Bottom of the lowest band, from local energies, in a face-centred orthorhombic lattice with space group Fdd2

A particle in the infinite continuum has H = −∇² + V, where

V = −4 C₁ + 4 C₂
C₁ = cos(x + y) cos z + cos(x − y) sin z
C₂ = cos 2x cos 2z

The coordinates are the phases bᵢ·r of the conventional cell's reciprocal basis, so ∇² = ∂x² + 1.5∂y² + 2∂z², with energies in units of ħ²b₁²/2m. Reciprocal vectors G = (h, j, l) have integer entries that are all even or all odd, and |G|² = h² + 1.5j² + 2l². Bound the least energy E₀, which is measured from V's mean.

Bounds and percentage ranges are rounded outwards (lower limits down, upper ones up). Percentages come from the printed numbers.

Term by term V ≥ −(4×2 + 4×1) = −12, and subdividing the cell proves V ≥ v = −8.4. To improve on E₀ ≥ −8.4, write H = (∇ + ∇S)†·(∇ + ∇S) + ε, with S real and periodic. Here ε = V + ∇²S − |∇S|² is the local energy of exp(−S). The first term is nonnegative and annihilates exp(−S), so min ε ≤ E₀ ≤ max ε (Barta).

Build S from C₁ and C₂. Each symmetrized wave C below has −∇²C = tC, so its coefficient in ∇Cᵢ·∇Cⱼ is that in CᵢCⱼ times (tᵢ + tⱼ − t)/2.

wave | t | size at most
C₁ | 4.5 | 2
C₂ | 12 | 1
C₃ = cos(x + y) sin z − cos(x − y) cos z | 4.5 | 2
C₄ = cos 2x cos 2y | 10 | 1
C₅ = cos 2x sin 2z | 12 | 1
C₆ = cos(3x + y) cos z − cos(3x − y) sin z | 12.5 | 2
C₇ = cos 2y sin 2z | 14 | 1
C₈ = cos 4x | 16 | 1
C₉ = sin 2x sin 2y cos 2z | 18 | 1
C₁₀ = cos(x + y) sin 3z + cos(x − y) cos 3z | 20.5 | 2
C₁₁ = cos(3x + y) cos 3z + cos(3x − y) sin 3z | 28.5 | 2
C₁₂ = cos 4z | 32 | 1
C₁₃ = cos 4x cos 4z | 48 | 1

C₁² = 1/2 + (1/2) C₄ + (1/2) C₅ + (1/2) C₇ − (1/2) C₉, so |∇C₁|² = 9/4 − (1/4) C₄ − (3/4) C₅ − (5/4) C₇ + (9/4) C₉
C₁C₂ = −(1/4) C₃ + (1/4) C₆ + (1/4) C₁₀ + (1/4) C₁₁, so ∇C₁·∇C₂ = −(3/2) C₃ + (1/2) C₆ − (1/2) C₁₀ − (3/2) C₁₁
C₂² = 1/4 + (1/4) C₈ + (1/4) C₁₂ + (1/4) C₁₃, so |∇C₂|² = 3 + C₈ − C₁₂ − 3 C₁₃

For S = s₁C₁ + s₂C₂, ε has mean −2.25 s₁² − 3 s₂², and its terms include C₁ times −4 − 4.5 s₁ and C₂ times 4 − 12 s₂.

The coefficients −8/9 and 1/3 would make ∇²S cancel V. Tuned for a term-by-term estimate, S = −0.28 C₁ + 0.33 C₂ gives
ε = −0.5031 − 2.74 C₁ + 0.04 C₂ − 0.2772 C₃ + 0.0196 C₄ + 0.0588 C₅ + 0.0924 C₆ + 0.098 C₇ − 0.1089 C₈ − 0.1764 C₉ − 0.0924 C₁₀ − 0.2772 C₁₁ + 0.1089 C₁₂ + 0.3267 C₁₃.
The waves add up to at most 7.896 in size, so E₀ ≥ −8.40, which is no better than v.

Tuned for the true minimum, S = −0.44 C₁ + 0.27 C₂ gives
ε = −0.6543 − 2.02 C₁ + 0.76 C₂ − 0.3564 C₃ + 0.0484 C₄ + 0.1452 C₅ + 0.1188 C₆ + 0.242 C₇ − 0.0729 C₈ − 0.4356 C₉ − 0.1188 C₁₀ − 0.3564 C₁₁ + 0.0729 C₁₂ + 0.2187 C₁₃.
At (0, 0, π/2), ε ≈ −3.17, and subdivision proves −3.47 ≤ ε ≤ 3.2 everywhere.

Since min ε is concave in S, it can be maximized numerically, and then proved by subdivision. The listed waves join S in order of their terms' sizes in the last ε above. The shortfall is measured from the upper end of −1.844 ≤ E₀ ≤ −1.843, which Ritz's method and a Schur complement give in 474 fully symmetric functions (the ground state is positive, so it has that symmetry).

waves in S | rounded coefficients of C₁, C₂ | E₀ ≥ | relative shortfall | time
C₁ and C₂ | −0.44, 0.27 | −3.46 | 88% | 92 ms
+ C₃, C₁₁ | −0.60, 0.26 | −2.69 | 46% | 0.5 s
+ C₆, C₇, C₉ | −0.68, 0.25 | −2.45 | 33% | 2.5 s
+ C₄, C₅, C₈, C₁₀, C₁₂, C₁₃ | −0.63, 0.31 | −2.24 | 22% | 0.7 s
+ 13 more from the previous row's ε | −0.66, 0.31 | −2.10 | 14% | 1.0 s

Second-order perturbation theory gives −4²×(1/2)/4.5 − 4²×(1/4)/12 ≈ −2.111, which is provably too low, by 14% to 15% of |E₀|.

Scale V by λ, and compare the first row's bound and relative shortfall with those of the Schur complement on the 6 functions of least t, which lowers λV among the rest to a floor proved afresh for each λ. Barta's bounds use the unrounded coefficients.

λ | E₀ at most | floor of λV | rounded coefficients in S | Barta | Schur
0.25 | −0.13051 | −2.1 | −0.18, 0.084 | −0.375 (187%) | −0.13064 (0.10%)
1 | −1.843 | −8.4 | −0.44, 0.27 | −3.46 (88%) | −1.96 (6.3%)
4 | −16.8 | −33.6 | −0.91, 0.70 | −21.6 (29%) | −27.2 (62%)
16 | −98.6 | −135 | −1.8, 1.6 | −108.0 (9.5%) | −147.8 (50%)

Barta's bound is the higher only at λ = 4 and 16.